Ground-state bootstrap of a circuit of six Josephson junctions on three islands

Superconducting islands 1, 2 and 3 and the ground, 0, are joined by the junctions 1–0, 1–2 (area 2, flux phase π), 1–3, 2–0 (area 2), 2–3 (area 2, flux phase π) and 3–0. A junction of the default area, 1, has capacitance C and Josephson energy 4, in units of e²/2C. H = 4nᵀc⁻¹n + V, where c is the capacitance matrix in units of C, nⱼ = −i ∂/∂φⱼ counts Cooper pairs, with no cut-off, and
  V = −4 cos φ₁ − 8 cos φ₂ − 4 cos φ₃ − 4 cos(φ₁ − φ₃) + 8 cos(φ₁ − φ₂) + 8 cos(φ₂ − φ₃).
Bound the ground energy E₀ on both sides.

Bounds, including derived ones, are rounded outwards (lower ones down, upper ones up). Gaps and growth factors come from the printed numbers.

Here c = [4, −2, −1; −2, 6, −2; −1, −2, 4], so the charging energy is 1.6n₁² + 1.6n₁n₂ + 1.6n₁n₃ + 1.2n₂² + 1.6n₂n₃ + 1.6n₃². The ground state is invariant under (φ₁, φ₂, φ₃) → (−φ₁, −φ₂, −φ₃) and (φ₁, φ₃) → (φ₃, φ₁). For an angle θ, write i[H, θ] = 2κm with [θ, m] = i, and V′ = i[m, V]. The stationarity of m sin tθ is the recursion 2κt⟨m cos tθ m⟩ = ⟨V′ sin tθ⟩ − ½κt³⟨cos tθ⟩. For instance, at t = 1:
  θ = φ₁: κ = 1.6, m = n₁ + 0.5n₂ + 0.5n₃, V′ = 4 sin φ₁ + 4 sin φ₂ + 2 sin φ₃ + 2 sin(φ₁ − φ₃) − 4 sin(φ₁ − φ₂)
    ⟨m cos θ m⟩ = (10 − 4⟨cos φ₁⟩ − 10⟨cos φ₂⟩ + 5⟨cos φ₃⟩ − 10⟨cos 2φ₁⟩ − 10⟨cos(φ₁ + φ₂)⟩ − 5⟨cos(φ₁ + φ₃)⟩ + 5⟨cos(φ₁ − φ₃)⟩ + 10⟨cos(φ₁ − φ₂)⟩ − 5⟨cos(2φ₁ − φ₃)⟩ + 10⟨cos(2φ₁ − φ₂)⟩)/16
  θ = φ₁ − φ₃: κ = 1.6, m = 0.5n₁ − 0.5n₃, V′ = 2 sin φ₁ − 2 sin φ₃ + 4 sin(φ₁ − φ₃) − 4 sin(φ₁ − φ₂) − 4 sin(φ₂ − φ₃)
    ⟨m cos θ m⟩ = (10 + 5⟨cos φ₁⟩ + 5⟨cos φ₃⟩ − 4⟨cos(φ₁ − φ₃)⟩ − 10⟨cos(φ₁ − φ₂)⟩ − 10⟨cos(φ₂ − φ₃)⟩ − 5⟨cos(2φ₁ − φ₃)⟩ − 5⟨cos(φ₁ − 2φ₃)⟩ − 10⟨cos(2φ₁ − 2φ₃)⟩ + 10⟨cos(2φ₁ − φ₂ − φ₃)⟩ + 10⟨cos(φ₁ + φ₂ − 2φ₃)⟩)/16

For a real periodic F, H is the local energy ε = (H exp F)/exp F plus a positive form in the operators ∂ⱼ − ∂ⱼF. Take
  F = 0.66 cos φ₁ + 1.4 cos φ₂ + 0.66 cos φ₃ + 0.74 cos(φ₁ − φ₃) − 1.47 cos(φ₁ − φ₂) − 1.47 cos(φ₂ − φ₃)
  ∂₁F = −0.66 sin φ₁ − 0.74 sin(φ₁ − φ₃) + 1.47 sin(φ₁ − φ₂)
  ∂₂F = −1.4 sin φ₂ − 1.47 sin(φ₁ − φ₂) + 1.47 sin(φ₂ − φ₃)
  ∂₃F = −0.66 sin φ₃ + 0.74 sin(φ₁ − φ₃) − 1.47 sin(φ₂ − φ₃)
  ε = −4.90412 − 2.51152 cos φ₁ − 4.76768 cos φ₂ − 2.51152 cos φ₃ + 0.34848 cos 2φ₁ + 0.7392 cos(φ₁ + φ₂) + 0.34848 cos(φ₁ + φ₃) − 4.02884 cos(φ₁ − φ₃) + 6.36704 cos(φ₁ − φ₂) + 1.176 cos 2φ₂ + 0.7392 cos(φ₂ + φ₃) + 6.36704 cos(φ₂ − φ₃) + 0.34848 cos 2φ₃ + 0.39072 cos(2φ₁ − φ₃) − 0.77616 cos(2φ₁ − φ₂) + 0.39072 cos(φ₁ − 2φ₃) − 0.8232 cos(φ₁ − 2φ₂) − 0.8232 cos(2φ₂ − φ₃) − 0.77616 cos(φ₂ − 2φ₃) + 0.43808 cos(2φ₁ − 2φ₃) − 0.87024 cos(2φ₁ − φ₂ − φ₃) + 1.29654 cos(2φ₁ − 2φ₂) − 0.87024 cos(φ₁ + φ₂ − 2φ₃) + 0.86436 cos(φ₁ − 2φ₂ + φ₃) + 1.29654 cos(2φ₂ − 2φ₃)
A sum of squares proves ε ≥ −16.93, so E₀ ≥ −16.93.

At level L, an operator O combines products of up to L of V's exponentials, and of up to L − 1 with one nⱼ. Every state has ⟨O†O⟩ ≥ 0, and the ground state is stationary and has ⟨O†[H, O]⟩ ≥ 0 too. The least and greatest ⟨H⟩ that they allow bound E₀, by exactly checked semidefinite duals. The gap is from the lower bound to the best trial energy, relative to the zero-point energy, E₀ − min V ≈ 5.82.

L | operators | lower, from ⟨O†O⟩ alone | lower | upper | gap | seconds
1 | 16 | −17.12 | −16.84 | none | 0.11 | 0.1
2 | 94 | −16.230 | −16.1880 | −14.94 | 0.0013 | 6

Trial states give E₀ ≤ −13.28 (a product state) and E₀ ≤ −16.1804 (all |nⱼ| ≤ 9). With constraints left out at level 2:

restriction | lower | distance from the best trial energy grows by
only multiples of one term's angle | −16.209 | ×3.8
⟨O†[H, O]⟩ ≥ 0 only at level 1, stationarity kept | −16.225 | ×5.9
no new operator uses φ₁ − φ₃ | −16.193 | ×1.7
no new operator uses φ₁ − φ₂ or φ₂ − φ₃ | −16.219 | ×5.1
no new operator uses φ₂ | −16.235 | ×7.2

The constraints bound other means too. The last two columns are uncertified.

mean of | certified at level 2, with ⟨H⟩ ≤ the trial energy | an optimum of ⟨O†O⟩ ≥ 0 at level 1 | product state
cos φ₁ | [−0.03, 0.08] | 0.15 | 0.18
cos(φ₁ − φ₂) | [−0.8088, −0.8006] | −0.78 | −0.65
cos(φ₁ − φ₃) | [0.8375, 0.8407] | 0.84 | 0.74
cos φ₂ | [0.23, 0.35] | 0.29 | 0.32
n₁² | [1.038, 1.076] | 0.93 | 0.83
n₁n₂ | [−0.6583, −0.6499] | −0.54 | 0 within 10⁻⁴

O = 0.5 sin φ₁ − sin φ₂ + 0.5 sin φ₃ + 0.4 sin(φ₁ − φ₂) − 0.4 sin(φ₂ − φ₃) has zero mean, ⟨O[H, O]⟩ ≤ 1.66 and ⟨O²⟩ ≥ 3.084, so E₁ − E₀ ≤ 0.539 (diagonalization gives 0.441). With a flux phase of 0 on junction 2–3 instead, level 2 and a trial state put E₀ in [−16.1880, −16.1804], which overlaps the bounds above. The harmonic approximation min V + ½Σω, with min V ≈ −22 and ω ≈ 2.83, 4.90, 5.06, gives −15.605, which is provably too high.